Lower bounds from spin-reflection positivity for a sawtooth ring of 5 triangles in the attractive Hubbard model

The 10 sites have one orbital each, and the 15 bonds are 1–2–3–4–5, 1–5, 1–6, 1–7, 2–6, 2–8, 3–8, 3–9, 4–9, 4–10, 5–7 and 5–10. The Hamiltonian is H = −Σ tᵢⱼhᵢⱼ + U Σ nᵢ↑nᵢ↓, where hᵢⱼ = Σσ (c†ᵢσ cⱼσ + h.c.) hops along a bond. The hopping tᵢⱼ is −1.5 on 1–2, 1–5, 2–3, 3–4 and 4–5, and −1 on the other bonds, with U = −1.

E(N) is the lowest energy of this finite lattice model with N electrons. We certify E(12) and its even neighbours.

Bounds are rounded outwards (lower ones down, upper ones up), unless marked ≈. Differences and percentages come from the printed numbers.

Every multiplet of 12 electrons has a state with six of each spin. Its amplitudes form a 210×210 matrix W, indexed by the up and down occupations a and b. H acts as L(W) = TW + WT + D∘W, where T is the one-body operator for six spinless fermions, ∘ multiplies entries and D(a, b) = −a·b. So D is minus a Gram matrix.

Replacing a Hermitian W by |W| can't raise that term and changes no other, so some lowest state has W₀ ⪰ 0 (Lieb). If W ≻ 0 and L(W) ⪰ eW, then E(12) tr(W₀W) = tr(W₀L(W)) ≥ e tr(W₀W). This matrix form of Barta's bound needs only 210×210 factorizations for 44,100 amplitudes. The one-electron levels are −2.575 (twice), −1.220 (twice), −1, 0.148 (twice), 2.147 (twice) and 4. W = 1 has L(W) = 2T − 6, so the lowest six give e ≈ 2×(−8.442) − 6 = −22.884. The best determinant found gives −20.60016 and a converged Lanczos vector −20.79343. Errors below are measured from the latter, as shares of the correlation energy between the two, 0.19327.

The matrix exp(−βT) is a number-projected BCS state, and multiplying its entries by exp(−gD), a Gutzwiller factor, keeps it positive. With tr W² = 1 and δ = 10⁻⁷ added to the diagonal, the largest e and the Rayleigh quotient bracket E(12) (a dash is below −100):

β | g = 0 | g = 0.05 | g = 0.1 | g = 0.2 | g = 0.3
0.3 | [−21.48, −16.4] | [−21.51, −16.1] | [−21.55, −15.9] | [−21.62, −15.3] | [−21.69, −14.6]
0.5 | [−21.15, −19.1] | [−21.18, −18.9] | [−21.21, −18.7] | [−21.29, −18.3] | [−21.36, −17.8]
0.7 | [−45, −20.14] | [−21.02, −20.07] | [−21.05, −19.97] | [−21.11, −19.7] | [−21.19, −19.3]
1.5 | [–, −20.722] | [−42, −20.757] | [−23.5, −20.766] | [−21.67, −20.705] | [−21.24, −20.53]
3 | [–, −20.68] | [−75, −20.740] | [−69, −20.769] | [−58, −20.749] | [−51, −20.62]
10 | [–, −20.66] | [–, −20.726] | [–, −20.757] | [−94, −20.742] | [−70, −20.62]

The best lower bound here, at β = 0.7 and g = 0.05, errs by 117%, and the best upper bound, at β = 3 and g = 0.1, by 13%. The latter state's own lower bound is worse than that of W = 1. Lanczos vectors grown from W = 1 needn't be positive, so δ is tuned for their lower bounds.

steps | least eigenvalue of W | δ | E(12) ≥ | error | E(12) ≤ | error
4 | −0.04 | 0.1 | −21.52 | 376% | −18.497 | >1000%
8 | −0.01 | 0.03 | −20.94 | 76% | −20.719 | 39%
12 | −9×10⁻⁴ | 0.03 | −20.882 | 46% | −20.7922 | 0.64%
16 | −4×10⁻⁵ | 0.003 | −20.8026 | 4.7% | −20.79342 | 0.0052%

After 52 Lanczos steps, W's eigenvalues begin 0.698, 0.698, 0.093, 0.072 and 0.072. With δ = 10⁻⁷ it proves −20.79344 ≤ E(12) ≤ −20.79343, in 0.2 s. Other sectors go the same way.

N | size of W | free electrons | E(N) ≥ | E(N) ≤ | E(N) − E(N − 2)
6 | 120 | −12.740 | −14.1232 | −14.1231 | –
8 | 210 | −15.180 | −17.1210 | −17.1209 | [−2.9979, −2.9977]
10 | 252 | −17.180 | −19.8730 | −19.8729 | [−2.7521, −2.7519]
12 | 210 | −16.884 | −20.7935 | −20.7934 | [−0.9206, −0.9204]
14 | 120 | −16.588 | −21.6999 | −21.6998 | [−0.9065, −0.9063]
16 | 45 | −12.294 | −18.9395 | −18.9394 | [2.7603, 2.7605]

So at N = 12 the next pair costs 0.0139 to 0.0143 more than the last, against 0.000 for free electrons.